Ground state of 6 logarithmic charges on the interval (−2, 3) beside 3 fixed charges

6 classical unit charges move on the interval (−2, 3), with the pair energy −ln|x − x′|. Each also has the energy U(x) = −5 ln|x + 2| − (1/2) ln|x| − 2 ln|x − 3|, from a charge 5 fixed at −2, a charge 1/2 fixed at 0 and a charge 2 fixed at 3. Find the lowest energy E₀, and how many charges lie on each side of 0.

Bounds, including the cost of any other n, are rounded outwards (lower ones down, upper ones up). Gaps come from the printed bounds.

With the order fixed, and the number n of charges left of 0, every term is convex, so the energy lies above its tangent plane and a stationary point is that sector's minimum. Following Stieltjes, let y = Π(x − x_i). The force on x_i from the other mobile charges is y″/(2y′), and must equal U′ = −5/(x + 2) − (1/2)/x − 2/(x − 3). So (x³ − x² − 6x)y″ + (15x² − 23x − 6)y′ vanishes at all 6 zeros of y, and is a multiple of y. The leading power fixes the factor as 120x + λ, with λ still free.

Moving 120xy to the left leaves a tridiagonal eigenvalue problem for λ:
1 ↦ −120x
x ↦ −105x² − 23x − 6
x² ↦ −88x³ − 48x² − 24x
x³ ↦ −69x⁴ − 75x³ − 54x²
x⁴ ↦ −48x⁵ − 104x⁴ − 96x³
x⁵ ↦ −25x⁶ − 135x⁵ − 150x⁴
x⁶ ↦ −168x⁶ − 216x⁵
The leading minors of λ minus this matrix, by the three-term recursion, are
λ
λ² + 23λ − 720
λ³ + 71λ² − 2136λ − 34560
λ⁴ + 146λ³ − 1563λ² − 304056λ + 829440
λ⁵ + 250λ⁴ + 6997λ³ − 936912λ² − 16643520λ + 315187200
λ⁶ + 385λ⁵ + 33547λ⁴ − 1043517λ³ − 131873040λ² + 257515200λ + 36578304000
λ⁷ + 553λ⁶ + 92827λ⁵ + 3242379λ⁴ − 344967696λ³ − 16837830720λ² + 169715865600λ + 4443144192000

The last has 7 real roots. Each gives a y with a different n, as isolating its zeros in interval arithmetic shows, so every sector is covered. Σx and E use the unrounded zeros.
λ | Σx | zeros | n | E, at least
−258.447 | −3.618 | −1.356, −1.004, −0.675, −0.386, −0.164, −0.032 | 6 | −10.4215
−182.029 | −0.561 | −1.264, −0.87, −0.513, −0.224, −0.045, 2.355 | 5 | −23.2701
−115.024 | 2.119 | −1.153, −0.708, −0.326, −0.068, 1.857, 2.517 | 4 | −32.1476
−58.231 | 4.391 | −1.018, −0.512, −0.12, 1.371, 2.072, 2.597 | 3 | −37.6315
−13.503 | 6.18 | −0.861, −0.272, 0.892, 1.594, 2.184, 2.643 | 2 | −40.2761
18.857 | 7.474 | −0.682, 0.437, 1.092, 1.711, 2.247, 2.669 | 1 | −40.732289
55.376 | 8.935 | 0.178, 0.681, 1.258, 1.816, 2.306, 2.695 | 0 | −39.1916
Each sector attains its E, so −40.732289 ≤ E₀ ≤ −40.732288, with n = 1. Any other n costs at least 0.45 more. For n = 1, y ≈ x⁶ − 7.474x⁵ + 19.46x⁴ − 18.40x³ − 1.605x² + 10.48x − 3.336.

Cluster bounds, for comparison. Averaging over all subsets of m charges, E is 30/(m(m − 1)) times the mean energy of a subset in the weaker field tU, with t = (m − 1)/5. The same equation gives a subset's minimum. The last column is the gap per pair, relative to the unit coupling.
m | t | best positions | minimum | factor | lower bound | gap
2 | 1/5 | −0.498, 2.357 | −3.26791 | 15 | −49.019 | 55%
3 | 2/5 | −0.587, 1.299, 2.519 | −9.05376 | 5 | −45.269 | 30%
4 | 3/5 | −0.636, 0.825, 1.834, 2.594 | −17.27207 | 5/2 | −43.181 | 16%
5 | 4/5 | −0.665, 0.579, 1.385, 2.094, 2.639 | −27.84683 | 3/2 | −41.771 | 6.9%